Two-electron density-matrix bounds for VN⁺, (7e, 9o)

The bond length is set to 1.51 Å. H is the Coulomb Hamiltonian of 7 electrons in the 9 natural orbitals of a ²A₁ CASSCF/cc-pVTZ solution, with 11 inner orbitals (7 a₁, 2 b₁, 2 b₂) kept full. This finite model is defined by its integrals in double precision, and its lower bounds say nothing about the continuum.

Orbitals (C2v labels; main atomic weights; outer means beyond the valence shells):
1 (a₁): σ; N 2p 52%, V 3d 46%
2 (b₁), 3 (b₂): π; N 2p 57%, V 3d 42%
4 (a₁): V 3dδ
5 (b₁), 6 (b₂): π*; V 3d 56%, N 2p 42%
7 (a₁): σ*; N 2p 46%, V 3d 45%
8 (a₁): outer δ
9 (a₂): outer N dδ

The determinant Φ with occupations |222100000⟩ and unpaired spins up lies at −996.9571 hartree. E is H's lowest doublet eigenvalue, in millihartree (mEh) from there, and −E will be called the correlation energy. How closely does each positivity condition bound E, and what does it forbid?

Energy bounds are rounded outwards (lower ones down, upper ones up). The gaps and percentages that follow come from the printed numbers, and are rounded down where marked ≥.

⟨H⟩ is linear in the one- and two-electron density matrices (the moments), so its minimum under conditions that every state obeys is a lower bound, here certified in interval arithmetic. The minimizing moments are called the optimum. With annihilators a, occupations n = a†a and their total N, ⟨B†B⟩ ≥ 0 for any linear combination B of monomials aa (D), a†a† (Q) or a†a (G). For aaa (T1) or a†aa (T2), the three-electron terms cancel in ⟨B†B + BB†⟩ ≥ 0. T2′ is ⟨B†B + CC†⟩ ≥ 0, where C is of type a†aa and B adds single annihilators to it. The moments are averaged over the doublet (Ψ's below, too), and obey the sum rules ⟨S²⟩ = 3/4 and ⟨X(N − 7)⟩ = 0 for X = 1 or a†a. So the 7 electrons form 15/2 singlet and 27/2 triplet pairs, and the 11 holes 35/2 and 75/2. The 498 distinct moments fill blocks of these sizes.
operators | A₁ | A₂ | B₁ | B₂
D, Q, spin 0 | 17 | 8 | 10 | 10
D, Q, spin 1 | 8 | 8 | 10 | 10
G, spin 0 | 25 | 16 | 20 | 20
G, spin 1 | 25 | 16 | 20 | 20
T1, spin 1/2 | 64 | 56 | 60 | 60
T1, spin 3/2 | 16 | 24 | 22 | 22
T2, spin 1/2 | 196 | 169 | 182 | 182
T2, spin 3/2 | 80 | 80 | 82 | 82

H couples Φ by V = 327 mEh to a function with occupations |112110100⟩ that lies Δ = 1168 above it, so those two alone reach about Δ/2 − √(V² + Δ²/4) = −85. Full CI (1,536 ²A₁ functions) gives a state Ψ with the leading weights |222100000⟩ 0.851, |112110100⟩ 0.021, |121101100⟩ 0.021, |211111000⟩ 0.020, |202120000⟩ 0.017, |220102000⟩ 0.017 and occupations 1.904, 1.894, 1.894, 0.997, 0.103, 0.103, 0.096, 0.005, 0.003. Ψ proves E ≤ −243.85 and is numerically exact, so a lower bound's gap to that is its own slack. Among cheaper upper bounds, CISD (109 functions) gives −207, CISDT (457 functions) gives −214 and CISDTQ (1,014 functions) gives −239.8, with excitations counted by orbital occupations.

In the ladder, Pauli caps each spin orbital at one electron. An eigenvalue is the least value of a condition's mean square over B with coefficients of norm 1, and the last column has those below −10⁻⁵ of the next two conditions, at each optimum.
conditions | E ≥ | gap | gap over −E | seconds | eigenvalues
D | −2826 | 2582.15 | 1059% | 0.08 | Q −2.4, G −6.1
D+Pauli | −2768 | 2524.15 | 1035% | 0.1 | Q −1.0, G −3.2
DQ | −1912 | 1668.15 | 684% | 0.1 | G −2.0, T1 −0.45
DG | −271.6 | 27.75 | 11% | 0.2 | Q −0.094, T1 −0.095
DQG | −267.6 | 23.75 | 9.7% | 0.2 | T1 −0.018, T2 −0.025
DQG+T1 | −260.81 | 16.96 | 7.0% | 0.6 | T2 −0.0083, T2′ −0.011
DQG+T2 | −252.05 | 8.20 | 3.4% | 4.8 | T1 −0.00051, T2′ −0.0052
DQG+T1+T2 | −252.03 | 8.18 | 3.4% | 5.6 | T2′ −0.0051
DQG+T1+T2′ | −247.98 | 4.13 | 1.7% | 4.4 | –

D alone lets orbital 4 [V 3dδ] hold 3.29 electrons, and Pauli closes 2.2% of the D gap.

The D+Pauli optimum violates Q, for example on orbital 4 [V 3dδ]. For B = a†₄↑a†₄↓, B†B = (1−n₄↑)(1−n₄↓) = 1 − n₄↑ − n₄↓ + n₄↑n₄↓ has the mean 0.003 in Ψ, but −0.952 in that optimum. In all, Q closes 34% of the D+Pauli gap. Imposing this inequality alone gives E ≥ −2704, or 7.5% of the gain from Q.

The DQ optimum violates G, for example on orbitals 1 [σ], 4 [V 3dδ] and 7 [σ*]. Take B₁ = a†₄↑a₇↓ and B₂ = a†₄↑a₁↓.
rounded mean of | Ψ | DQ
B₁†B₁ = (1−n₄↑)n₇↓ = n₇↓ − n₄↑n₇↓ | 0.024 | 0.090
B₂†B₂ = n₁↓(1−n₄↑) = n₁↓ − n₁↓n₄↑ | 0.476 | 0.034
B₁†B₂ = (1 − n₄↑)a†₇↓a₁↓ | −0.016 | −0.376
In the last column the cross term's size exceeds the Cauchy–Schwarz limit √(0.090×0.034) = 0.055. For B = B₁ + B₂, ⟨B†B⟩ = 0.090 + 0.034 − 2×0.376 = −0.628, against 0.468 in Ψ. In all, G closes 99% of the DQ gap. Imposing this 2×2 block alone gives E ≥ −1910, or 0.1% of the gain from G. All of G on these 3 orbitals gives E ≥ −1898, or 0.9% of that gain.

The DG optimum violates Q, for example on orbitals 1 [σ] and 4 [V 3dδ]. Take B₁ = a†₁↑a†₁↓ and B₂ = a†₄↑a†₄↓.
rounded mean of | Ψ | DG
B₁†B₁ = (1−n₁↑)(1−n₁↓) = 1 − n₁↑ − n₁↓ + n₁↑n₁↓ | 0.021 | 0.023
B₂†B₂ = (1−n₄↑)(1−n₄↓) = 1 − n₄↑ − n₄↓ + n₄↑n₄↓ | 0.003 | −0.012
B₁†B₂ = a₁↓a₁↑a†₄↑a†₄↓ = a†₄↑a†₄↓a₁↓a₁↑ | 0.000 | −0.058
The last column's −0.012 for B₂ is already impossible, and the cross term makes it worse. For B = B₁ + B₂, ⟨B†B⟩ = 0.023 − 0.012 − 2×0.058 = −0.105, against 0.024 in Ψ. In all, Q closes 14% of the DG gap. Imposing this 2×2 block alone gives E ≥ −270.9, or 18% of the gain from Q. All of Q on these 2 orbitals gives E ≥ −270.9, or 18% of that gain.

The DQG optimum violates T1, for example on orbitals 1 [σ], 4 [V 3dδ] and 7 [σ*]. Take B₁ = a₄↑a₁↓a₁↑ and B₂ = a₇↑a₄↓a₁↑ (braces are anticommutators).
rounded mean of | Ψ | DQG
{B₁†, B₁} = n₁↑n₁↓n₄↑ + (1−n₁↑)(1−n₁↓)(1−n₄↑) = 1 − n₁↑ − n₁↓ − n₄↑ + n₁↑n₁↓ + n₁↑n₄↑ + n₁↓n₄↑ | 0.472 | 0.467
{B₂†, B₂} = n₁↑n₄↓n₇↑ + (1−n₁↑)(1−n₄↓)(1−n₇↑) | 0.005 | 0.004
{B₁†, B₂} = [n₁↑ + (1−n₁↑)]a†₁↓a†₄↑a₇↑a₄↓ = a†₁↓a†₄↑a₇↑a₄↓ | 0.031 | 0.059
In the last column the cross term's size exceeds the Cauchy–Schwarz limit √(0.467×0.004) = 0.043. For B = B₁ − 6B₂, ⟨B†B + BB†⟩ = 0.467 + 36×0.004 − 12×0.059 = −0.097, against 0.280 in Ψ. In all, T1 closes 29% of the DQG gap. Imposing this 2×2 block alone gives E ≥ −267.4, or 2.9% of the gain from T1. All of T1 on these 3 orbitals gives E ≥ −267.0, or 8.8% of that gain.

The DQG optimum violates T2, for example on orbitals 1 [σ], 4 [V 3dδ] and 7 [σ*]. Take B₁ = a†₄↓a₇↓a₇↑ and B₂ = a†₄↑a₇↑a₁↑.
rounded mean of | Ψ | DQG
{B₁†, B₁} = (1−n₄↓)n₇↑n₇↓ + n₄↓(1−n₇↑)(1−n₇↓) = n₄↓ − n₄↓n₇↑ − n₄↓n₇↓ + n₇↑n₇↓ | 0.473 | 0.469
{B₂†, B₂} = n₁↑(1−n₄↑)n₇↑ + (1−n₁↑)n₄↑(1−n₇↑) | 0.005 | 0.003
{B₁†, B₂} = −[n₇↑ + (1−n₇↑)]a†₄↑a†₇↓a₄↓a₁↑ = −a†₄↑a†₇↓a₄↓a₁↑ | −0.031 | −0.059
In the last column the cross term's size exceeds the Cauchy–Schwarz limit √(0.469×0.003) = 0.038. For B = B₁ + 6B₂, ⟨B†B + BB†⟩ = 0.469 + 36×0.003 − 12×0.059 = −0.131, against 0.281 in Ψ. In all, T2 closes 65% of the DQG gap. Imposing this 2×2 block alone gives E ≥ −267.4, or 1.3% of the gain from T2. All of T2 on these 3 orbitals gives E ≥ −267.0, or 3.9% of that gain.

The DQG+T1 optimum violates T2, for example on orbitals 1 [σ], 4 [V 3dδ], 7 [σ*] and 8 [outer δ]. Take B₁ = a†₄↓a₈↑a₁↑ and B₂ = a†₈↓a₈↑a₇↑.
rounded mean of | Ψ | DQG+T1
{B₁†, B₁} = n₁↑(1−n₄↓)n₈↑ + (1−n₁↑)n₄↓(1−n₈↑) = n₄↓ − n₁↑n₄↓ + n₁↑n₈↑ − n₄↓n₈↑ | 0.0244 | 0.0287
{B₂†, B₂} = n₇↑n₈↑(1−n₈↓) + (1−n₇↑)(1−n₈↑)n₈↓ | 0.0019 | 0.0005
{B₁†, B₂} = [n₈↑ + (1−n₈↑)]a†₁↑a†₈↓a₇↑a₄↓ = a†₁↑a†₈↓a₇↑a₄↓ | −0.0043 | −0.0062
In the last column the cross term's size exceeds the Cauchy–Schwarz limit √(0.0287×0.0005) = 0.0038. For B = B₁ + 4B₂, ⟨B†B + BB†⟩ = 0.0287 + 16×0.0005 − 8×0.0062 = −0.0129, against 0.0204 in Ψ. In all, T2 closes 52% of the DQG+T1 gap. Imposing this 2×2 block alone gives E ≥ −260.78, or 0.3% of the gain from T2. All of T2 on these 4 orbitals gives E ≥ −260.66, or 1.7% of that gain.

T2′ closes 50% of the DQG+T1+T2 gap. Its eigenvalue −0.0051 at that optimum belongs to B = 0.84 a₇↑ − 0.13 a₁↑ + 0.13 a†₇↓a₁↓a₁↑ + 0.11 n₅↑a₇↑ + 0.11 n₆↑a₇↑ + …

The optima's moments, here and above, are uncertified. In this selection, n with no arrow counts both spins, and S is an orbital's spin.
rounded mean of | Ψ | DQG+T1+T2′ | DQG+T1 | DQG | DQ
n₁ | 1.904 | 1.897 | 1.885 | 1.883 | 1.401
n₂, n₃ | 1.894 | 1.887 | 1.877 | 1.870 | 1.218
n₄ | 0.997 | 0.998 | 1.002 | 1.001 | 1.091
n₅, n₆ | 0.103 | 0.110 | 0.121 | 0.126 | 0.595
n₇ | 0.096 | 0.103 | 0.106 | 0.113 | 0.585
n₈ | 0.005 | 0.005 | 0.007 | 0.006 | 0.226
n₉ | 0.003 | 0.003 | 0.004 | 0.005 | 0.072
a†₅↑a†₅↓a₂↓a₂↑ | −0.140 | −0.143 | −0.155 | −0.163 | −0.283
a†₇↑a†₇↓a₁↓a₁↑ | −0.130 | −0.135 | −0.149 | −0.150 | −0.330
a†₅↑a†₅↓a₁↓a₁↑ | −0.020 | −0.021 | −0.021 | −0.032 | 0.000
S₁·S₇ | −0.031 | −0.030 | −0.034 | −0.035 | −0.003
S₂·S₅ | −0.029 | −0.028 | −0.032 | −0.030 | −0.007

So −247.98 ≤ E ≤ −243.85. CISD provably holds at least 207/267.6 ≥ 77.3% of the correlation energy by DQG, and 207/247.98 ≥ 83.4% by DQG+T1+T2′.